Spectral gap of a quantum graph with nine vertices and 14 wires

The wires are AB, AC, AI, BD, BF, CG, DE, EF, EH, FH, GH of length 1; CH, DF, DG of length 3. The Hamiltonian is −d²/dx², with ψ continuous and outgoing slopes that add up to zero at each vertex, so λ₁ = 0. Bound the gap λ₂. How far does it rise when two vertices are merged?

Bounds are rounded outwards (lower ones down, upper ones up). Percentages and ratios come from the printed bounds.

Cutting AI disconnects the graph, so rearrangement compares it only with an interval of the same length 20 (Nicaise): λ₂ ≥ π²/400 ≥ 0.0246.

From above, take ψ linear on each wire, with A = 8, B = −1, C = 9, D = −6, E = −5, F = −5, G = 4, H = −1, I = 11.

wire | ℓ | ∫ψ′² | ∫ψ | ∫ψ²
AB | 1 | 81 | 7/2 | 19
AC | 1 | 1 | 17/2 | 217/3
AI | 1 | 9 | 19/2 | 91
BD | 1 | 25 | −7/2 | 43/3
BF | 1 | 16 | −3 | 31/3
CG | 1 | 25 | 13/2 | 133/3
CH | 3 | 100/3 | 12 | 73
DE | 1 | 1 | −11/2 | 91/3
DF | 3 | 1/3 | −33/2 | 91
DG | 3 | 100/3 | −3 | 28
EF | 1 | 0 | −5 | 25
EH | 1 | 16 | −3 | 31/3
FH | 1 | 16 | −3 | 31/3
GH | 1 | 25 | 3/2 | 13/3
all | 20 | 282 | −1 | 1571/3

With its mean removed, λ₂ ≤ 282/(1571/3 − (−1)²/20) = 16920/31417 ≤ 0.5386.

On all such functions, ∫ψ′² − 0.51∫ψ² has the diagonal (2.49, 2.49, 1.483, 1.307, 2.49, 2.313, 1.483, 2.313, 0.83) and the off-diagonals −1.085 for ℓ = 1 and −0.5883 for ℓ = 3. Of its pivots 2.49, 2.02, 0.900, 0.651, 0.682, −15.3, 0.873, 3.01, 0.093, one is negative, so these functions' gap exceeds 0.51. The rest of a general ψ vanishes at the vertices, adds its energy without a cross term, and costs at least π²/9. By Cauchy–Schwarz, 1/λ₂ ≤ 1/0.51 + 9/π², so λ₂ ≥ 0.3481. Dividing the wires into equal elements, the same two arguments give:

length | nodes | lower | upper | width/upper | time
1 | 15 | 0.442 | 0.464 | 4.7% | 1 ms
1/2 | 35 | 0.4455 | 0.4507 | 1.2% | 3 ms
1/4 | 75 | 0.4462 | 0.4476 | 0.31% | 6 ms
1/8 | 155 | 0.44644 | 0.44677 | 0.074% | 20 ms

On a wire of length ℓ, a solution of energy k² is fixed by its end values, which allows an exact count. The number of levels below k² is Σ⌊kℓ/π⌋ plus the number of negative Gaussian pivots of the vertex matrix with diagonal Σ cot kℓ and off-diagonals −1/sin kℓ.

Here every kℓ is below π, so only the pivots count.

k | pivots, A to I | count
0.6682 | 3.80, 3.12, 1.23, 0.669, −0.093, 454, 1.06, 2.80, 0.00020 | 1
0.66821 | 3.80, 3.12, 1.23, 0.669, −0.094, 450, 1.05, 2.80, −3.8×10⁻⁶ | 2

The count alone gives 0.446491 ≤ λ₂ ≤ 0.446505, and its lower bound is 18 times the first one.

Merging is one constraint, so the new gap lies between λ₂ and λ₃. The same count gives λ₃ ≤ 0.6585, and is repeated for eight of the 36 pairs, starting where the trial ψ differs most.

merged | trial ψ at its vertices | new λ₂ ≥ | new λ₂ ≤ | change of midpoint
D with I | −6, 11 | 0.52195 | 0.52196 | +17%
C with E | 9, −5 | 0.63369 | 0.63370 | +42%
H with I | −1, 11 | 0.46357 | 0.46358 | +3.8%
A with H | 8, −1 | 0.46444 | 0.46445 | +4.0%
B with G | −1, 4 | 0.47116 | 0.47117 | +5.5%
B with E | −1, −5 | 0.45336 | 0.45337 | +1.5%
C with I | 9, 11 | 0.44658 | 0.44659 | +0.02%
E with F | −5, −5 | 0.44672 | 0.44673 | +0.05%

Among these, the largest rise is 42%, for C with E.